Ising model on the breathing kagome lattice: how to share the energy among clusters

The infinite breathing kagome lattice has sites (0,0), (2,0), (0,2), repeated with periods (5,0) and (0,5), with metric R² = x² + xy + y². Each site has a spin σ = ±1, and H = Σ J σᵢσⱼ − Σ h σᵢ, counting each pair once, with couplings labelled by symmetry class.

class | R² | example | pairs per site
1 | 4 | (0,0) to (2,0) | 1
2 | 9 | (−3,0) to (0,0) | 1
3 | 19 | (−3,0) to (0,2) | 2

Bound the ground-state energy per site, E₀, for (J₁, J₂, J₃, h) = (8, 1, 4, 7), (5, −2, −1, 4) and (6, −1, 1, 9).

With spatial averages M = ⟨σ⟩ and C = ⟨σᵢσⱼ⟩, the energy per site is E = J₁C₁ + J₂C₂ + 2J₃C₃ − hM. If a cluster's energy ε averages to E over its symmetry images, then E₀ ≥ min ε. Equal shares divide each coefficient by the number of such terms in the cluster. Optimized shares, from a linear program, move weight between terms that are congruent under the lattice's symmetries. Consistent marginals also allow differences of congruent products that are not in H, which average to zero too. Every bound is checked exactly on all states. The clusters need not be nested, and a site's letter also stands for its value.

sites | cluster | terms in M, C₁, C₂, C₃ | states up to symmetry
6 | a (2,0), b (5,0), c (0,2), d (5,2), e (0,5), f (2,5) | 6, 3, 3, 6 | 16
7 | a (0,0), b (2,0), c (5,0), d (0,2), e (5,2), f (0,5), g (2,5) | 7, 5, 3, 6 | 72
9 | a (0,−3), b (5,−3), c (−3,0), d (0,0), e (2,0), f (5,0), g (0,2), k (−3,5), l (0,5) | 9, 3, 9, 6 | 104
12 | a (5,−3), b (0,0), c (2,0), d (5,0), e (7,0), f (0,2), g (5,2), k (−3,5), l (0,5), m (2,5), o (5,5), p (0,7) | 12, 9, 9, 12 | 752

The 6-site cluster can be checked by hand. The table below lists its states up to symmetry, with their sums of the terms in M, C₁, C₂, C₃, and their energies.
For (8, 1, 4, 7), equal shares for (M, C₁, C₂, C₃) are (−7/6, 8/3, 1/3, 4/3), which gives ε₁ ≥ −31/3.
For (5, −2, −1, 4), equal shares are (−2/3, 5/3, −2/3, −1/3), which gives ε₂ ≥ −5.
For (6, −1, 1, 9), equal shares are (−3/2, 2, −1/3, 1/3), which gives ε₃ ≥ −7.

abcdef | sums of its terms | 6ε₁ | 3ε₂ | 6ε₃
++++++ | 6, 3, 3, 6 | 60 | −9 | −12
+++++− | 4, 1, 1, 2 | 6 | −7 | −22
++++−− | 2, 3, −1, −2 | 16 | 15 | 16
+++−+− | 2, −1, 3, −2 | −40 | −13 | −40
+++−−+ | 2, −1, −1, 2 | −16 | −9 | −24
+++−−− | 0, 1, 1, −2 | 2 | 5 | 6
++−−++ | 2, −1, −1, −2 | −48 | −5 | −32
++−−+− | 0, −3, 1, −2 | −62 | −15 | −42
++−−−− | −2, −1, 3, −2 | −12 | −5 | −4
+−++−− | 0, 1, −3, −2 | −6 | 13 | 14
+−+−−− | −2, 3, −1, −2 | 44 | 23 | 52
+−−++− | 0, −3, −3, 6 | −6 | −15 | −18
+−−+−− | −2, −1, −1, 2 | 12 | −1 | 12
+−−−−+ | −2, −1, −1, −2 | −20 | 3 | 4
+−−−−− | −4, 1, 1, 2 | 62 | 9 | 50
−−−−−− | −6, 3, 3, 6 | 144 | 15 | 96

For (8, 1, 4, 7), take σ = −1 only where x + y ≡ 0 mod 5 (3-site cell). Its moments (M, C₁, C₂, C₃) are (1/3, −1/3, −1/3, −1/3), so E₀ ≤ −8. The table gives a lowest state of each cluster under equal shares, and its lower bounds. Gaps, in brackets, are relative to the ordering energy (a uniformly random configuration’s energy minus this one’s), 8. Consistent marginals gain nothing over optimized shares on these clusters. An entry “same” repeats the bound to its left.

sites | lowest state | equal | optimized
6 | ++−−+− | −31/3 (29%) | same
7 | −+−++−+ | −44/5 (10%) | −8
9 | ++−−−−+++ | −34/3 (42%) | −86/9 (19%)
12 | +−++−−−++++− | −163/18 (13%) | −8

So E₀ = −8. On 7 sites equal shares pick −+−++−+, which, averaged over the cluster's symmetries, gives ⟨bd⟩ = 1 but ⟨ce⟩ = −1, although these are congruent.

For (5, −2, −1, 4), take σ = −1 only where x − y ≡ 0, 7, 8 mod 15 (9-site cell). Its moments are (1/3, −1/3, −1/3, 1), so E₀ ≤ −13/3. Gaps, in brackets, are relative to the ordering energy, 13/3. Consistent marginals gain nothing over optimized shares on these clusters.

sites | lowest state | equal | optimized
6 | ++−−+− | −5 (15%) | same
7 | −++++++ | −41/7 (35%) | −13/3
9 | ++++++−++ | −59/9 (51%) | −13/3
12 | +−++−++++++− | −17/3 (31%) | −13/3

So E₀ = −13/3. On 7 sites equal shares pick −++++++, which gives ⟨ab⟩ = −1 but ⟨ce⟩ = 1.

For (6, −1, 1, 9), take σ = −1 only where x − y ≡ 0 mod 3 (9-site cell). Its moments are (1/3, −1/3, 1, −1/3), so E₀ ≤ −20/3. Gaps, in brackets, are relative to the ordering energy, 20/3. Consistent marginals gain nothing over optimized shares on these clusters.

sites | lowest state | equal | optimized
6 | ++−−+− | −7 (5.0%) | same
7 | +++−+−+ | −706/105 (0.86%) | −20/3
9 | ++++++−++ | −80/9 (33%) | −20/3
12 | +−++−++++++− | −15/2 (13%) | −20/3

So E₀ = −20/3. On 7 sites equal shares pick +++−+−+, which gives ⟨b⟩ = 0 but ⟨e⟩ = 1.

The linear programs for the two largest clusters took 0.05 s on 9 sites and 0.2 s on 12 sites.